Moment hierarchy for a compass–Heisenberg-type model on the doubled tungsten carbide net, K = (−1, −1), J = 0.3

Spins 1/2 with Pauli matrices σ = (X, Y, Z) sit on the infinite doubled tungsten carbide net (two copies, or layers, joined site by site). Its 3D cell has four sites (A1 to A4), and A4(−1,0,0) is A4 shifted by (−1,0,0) cells. Each cell's 14 bonds form two symmetry classes:
class 1, K₁ = −1: x-bonds A1–A4, A1–A4(−1,0,0), A1–A4(0,1,0), A2–A3, A2–A3(−1,0,0), A2–A3(0,1,0); y-bonds A1–A4(0,0,1), A1–A4(−1,0,1), A1–A4(0,1,1), A2–A3(0,0,1), A2–A3(−1,0,1), A2–A3(0,1,1) (in a layer, making separate nets)
class 2, K₂ = −1: z-bonds A1–A2, A3–A4 (rungs, making dimers)
H = Σ K σᵞᵢσᵞⱼ + J Σ σᵢ·σⱼ counts each bond once, with J = 0.3. Here γ is the bond's own axis. Bound the ground-state energy per site, e.

Bounds and proved ranges are rounded outwards (lower ends down, upper ends up), and a tiny safety margin can shift even round values. Gaps and percentages come from the printed numbers.

Let k₁, k₂ be the means of ⟨σᵞσᵞ⟩ over each class and c₁, c₂ those of ⟨σ·σ⟩ over each class. Then e = −3k₁ − 0.5 k₂ + 0.9 c₁ + 0.15 c₂. A symmetry that permutes the bonds' axes permutes X, Y and Z with them, by a rotation that includes time reversal if the permutation is odd. One bond is diagonal in Bell states, with levels 0.1, 1.3, −0.7, −0.7. Term by term, e ≥ −(7/2) × 0.7 = −2.4500.

Any state bounds e from above. These repeat a unit along the given cell vectors, perhaps with commuting or disjoint gates on top, so that interval arithmetic can evaluate them on the infinite lattice.
optimized unit | repeated by | e ≤
eight unentangled spins | (1,0,0) (0,1,0) (0,0,2) | −1.65 + 10⁻⁶
eight spins with 28 commuting gates exp(−iθSᶻSᶻ), one a bond, in local axes | (1,0,0) (0,1,0) (0,0,2) | −1.6764
one 16-site cluster | (1,2,0) (1,1,−2) (1,0,0) | −1.6652
one 16-site cluster joined by four 4-site gates | (1,2,0) (1,0,0) (0,0,2) | −1.6721

The matrix ⟨P†Q⟩ over any list of operators is positive semidefinite in every state. A ground state averaged over symmetries keeps its energy, so entries can be equated under translations and 48 point operations, and many vanish or coincide by spin symmetries and time reversal. Optimizing over the remaining entries, or moments, is a semidefinite program, whose dual certificate is verified in interval arithmetic. The list is centred on A1, with 1 included, and reach is the sum of an operator's sites' distances from the centre, in bonds. For example, with A1, A4, A4(0,0,1), A2 as sites 0 to 3, the matrix's real part includes
P \ Q | X₀ | X₁ | X₂ | iZ₀Y₂ | iZ₀Y₃
X₀ | 1 | k₁ | ⟨X₀X₂⟩ | k₁ | ⟨Y₀Y₃⟩
X₁ | k₁ | 1 | ⟨X₁X₂⟩ | 0 | 0
X₂ | ⟨X₀X₂⟩ | ⟨X₁X₂⟩ | 1 | −⟨Z₀Z₂⟩ | 0
iZ₀Y₂ | k₁ | 0 | −⟨Z₀Z₂⟩ | 1 | ⟨Y₂Y₃⟩
iZ₀Y₃ | ⟨Y₀Y₃⟩ | 0 | 0 | ⟨Y₂Y₃⟩ | 1

rung | operators added (how many) | moments | e ≥ | relative gap to −1.6764 | uncertified k₁, k₂, c₁, c₂ | seconds
1 | X, Y, Z to reach 1 (24); H's own bond strings to reach 1 (21) | 14 | −1.7690 | 5.5% | 0.60, 0.14, 0.24, −0.73 | <0.1
2 | X, Y, Z to reach 3 (288) | 186 | −1.7690 | 5.5% | 0.60, 0.14, 0.24, −0.73 | 0.3
3 | other Pauli strings on bonds to reach 1 (42) | 186 | −1.7123 | 2.1% | 0.55, 0.10, 0.12, −0.79 | 0.2
4 | products of spins two steps apart to reach 2 (423) | 1185 | −1.6912 | 0.88% | 0.54, 0.07, 0.09, −0.83 | 2
5 | X, Y, Z to reach 4 (636); H's own bond strings to reach 3 (147); other Pauli strings on bonds to reach 3 (294) | 4258 | −1.6881 | 0.70% | 0.53, 0.07, 0.09, −0.83 | 34

Starting from rung 4's −1.6912, each group of operators is either dropped or extended by one shell, and the extensions' gains were used to choose rung 5:
operators | e ≥ if dropped | next reach (how many) | moments | e ≥ if extended
X, Y, Z | −1.6961 | 4 (636) | 1397 | −1.6883
H's own bond strings | −1.6912 | 3 (147) | 2486 | −1.6912
other Pauli strings on bonds | −1.6926 | 3 (294) | 2865 | −1.6906
products of spins two steps apart | −1.7123 | not run | – | –
Dropping products of spins two steps apart costs most, 0.0211 or 143% of that rung's gap. Of the extensions that were run, that of X, Y, Z gains most, 0.0029 or 20% of that rung's gap. Adding other Pauli strings on bonds gained 0.0567 at first, but only 0.0014 of that is lost by dropping them now.

Rung 5 raises the −2.4500 found by hand to −1.6881, with a separate certificate that isn't printed. So −1.6881 ≤ e ≤ −1.6764, which is 0.0264 to 0.0381 below the unentangled state's −1.65. Minimizing and maximizing a mean under rung 4 and e ≤ −1.6764 bounds it too.
symmetry-averaged mean | rung 5, uncertified | best trial state | proved range
k₁ | 0.535 | 0.524 | 0.511 to 0.554
k₂ | 0.073 | 0.066 | −0.038 to 0.185
c₁ | 0.086 | 0.064 | not run
c₂ | −0.833 | −0.856 | −1.064 to −0.588

At other values of J, rung 4 and a state with commuting gates, its repeating unit and angles chosen afresh for each row, give these bounds, beside the rung's uncertified means:
J | e ≥ | e ≤ | relative gap | k₁ | k₂ | c₁ | c₂
−0.3 | −2.6976 | −2.6523 | 1.7% | 0.55 | 0.12 | 0.96 | 0.95
−0.1 | −2.0441 | −1.9848 | 3.0% | 0.55 | 0.16 | 0.90 | 0.87
0.1 | −1.6987 | −1.6538 | 2.7% | 0.55 | 0.16 | 0.18 | −0.58
0.5 | −1.7501 | −1.7499 | 0.011% | 0.35 | 0.30 | −0.30 | −0.40
0.7 | −2.2873 | −2.2813 | 0.26% | −0.06 | 0.97 | −1.10 | 0.96
1.1 | −3.6749 | −3.6223 | 1.5% | −0.12 | −0.90 | −1.14 | −1.30